A one-dimensional cluster A₂B₂ with contact forces

The real line holds two bosons A of mass 2 and two bosons B of mass 3. H = Σpᵢ²/2mᵢ + Σgᵢⱼδ(xᵢ − xⱼ) over six pairs (ħ = 1), where g(AA) = −1, g(AB) = −1 and g(BB) = −1. Is A₂B₂ stable, and where is the bottom E of its spectrum?

Decimal bounds, including those on the margin of stability, are rounded outwards (lower ones down, upper ones up). Percentages come from the printed bounds.

A pair of reduced mass μ has the cusp exp(−κ|x|), with κ = −μg: κ(AA) = 1 × 1 = 1, κ(AB) = 1 × 6/5 = 6/5 and κ(BB) = 1 × 3/2 = 3/2. So A₂ is bound at −½ × 1 × 1 = −1/2, AB is bound at −½ × 6/5 × 1 = −3/5 and B₂ is bound at −½ × 3/2 × 1 = −3/4.

Hall–Post: the internal kinetic energy is the sum of the pairs' relative ones with weights (mᵢ + mⱼ)/10, and each weight divides that pair's energy. That gives E ≥ −(1/2)/(2/5) − 4 × (3/5)/(1/2) − (3/4)/(3/5) = −73/10 = −7.3000.

Barta: E is at least the least Hψ/ψ of any positive ψ. The product ψ of the six cusps cancels every δ, and decays in each gap at the rate a = Σκ of the pairs spanning it. With vᵢ = −∂ᵢ ln ψ/mᵢ, the four orderings up to reflection have
ordering | a | v | Hψ/ψ = −Σ½mv² | probability
AABB | 17/5, 24/5, 39/10 | −17/10, −7/10, 3/10, 13/10 | −289/100 − 49/100 − 27/200 − 507/200 = −121/20 | 0.3369
ABAB | 17/5, 49/10, 39/10 | −17/10, −1/2, 1/2, 13/10 | −289/100 − 3/8 − 1/4 − 507/200 = −121/20 | 0.3300
ABBA | 17/5, 49/10, 17/5 | −17/10, −1/2, 1/2, 17/10 | −289/100 − 3/8 − 3/8 − 289/100 = −653/100 | 0.1893
BAAB | 39/10, 49/10, 39/10 | −13/10, −1/2, 1/2, 13/10 | −507/200 − 1/4 − 1/4 − 507/200 = −557/100 | 0.1438
The least value, in ABBA, proves E ≥ −653/100 = −6.5300. The probabilities go as 1/Πa, halved for ABBA and BAAB with no separate mirror image, and averaging with their unrounded values gives E ≤ −6.0718.

The v need not be a gradient. Squaring ∂ᵢ + mᵢvᵢ proves E ≥ −max Σ½mv² whenever the separation speeds of two neighbours, before and after their exchange, add up to at least −2g: 2 for AA, 2 for AB and 2 for BB. The optimum rounds to this, with v reversed and negated in mirror images.
ordering | v | Σ½mv²
AABB | −1.71, −0.71, 0.3, 1.3 | 6.0982
ABAB | −1.67, −0.53, 0.46, 1.33 | 6.0752
ABBA | −1.63, −0.5, 0.5, 1.63 | 6.0638
BAAB | −1.36, −0.5, 0.5, 1.36 | 6.0488
In AABB, for instance, AA has 2 × 1 = 2, AB has 1.01 + 0.99 = 2 with ABAB and BB has 2 × 1 = 2. Hence E ≥ −6.0982.

For an upper bound, let the rate in a gap depend freely on the two groups that it separates: a = 3.4 for A–AB₂, 4 for B–A₂B, 4.8 for A₂–B₂ and 4.9 for AB–AB.
ordering | probability, rounded to sum to 1 | v | Σ½mv² | contacts Σga
AABB | 0.3364 | −1.7, −0.7, 4/15, 4/3 | 6.153 | −3.4 − 4.8 − 4 = −12.2
ABAB | 0.3296 | −1.7, −0.5, 0.45, 4/3 | 6.134 | −3.4 − 4.9 − 4 = −12.3
ABBA | 0.1939 | −1.7, −0.5, 0.5, 1.7 | 6.530 | −3.4 − 4.9 − 3.4 = −11.7
BAAB | 0.1401 | −4/3, −0.45, 0.45, 4/3 | 5.738 | −4 − 4.9 − 4 = −12.9
The unrounded entries give E ≤ −6.0721, and sums of 3, 8 and 24 such functions, with identical particles told apart and then symmetrized, give −6.0744, −6.0749 and −6.0752 (0.75 s).

Against E ≤ −6.0752, relative gaps are 20% for Hall–Post, 7.5% for Barta and 0.031% for the unrounded v, whose bound is −6.0771 (10 ms). Uncertified, the optimum's multipliers (and the trial state) give probability 0.336 (0.337) to AABB, 0.329 (0.329) to ABAB and 0.201 (0.197) to ABBA, the trial state's three likeliest orderings, while ⟨δ⟩ is 1.83 (1.82) for AA, 2.01 (2.01) for AB and 2.27 (2.28) for BB.

The same bound on the fragments gives thresholds of at least −2.5975 for A + AB₂, at least −2.2663 for B + A₂B, −5/4 for A₂ + B₂ and −6/5 for AB + AB. So A₂B₂ is stable, by at least 3.4777, or about 57% of |E|.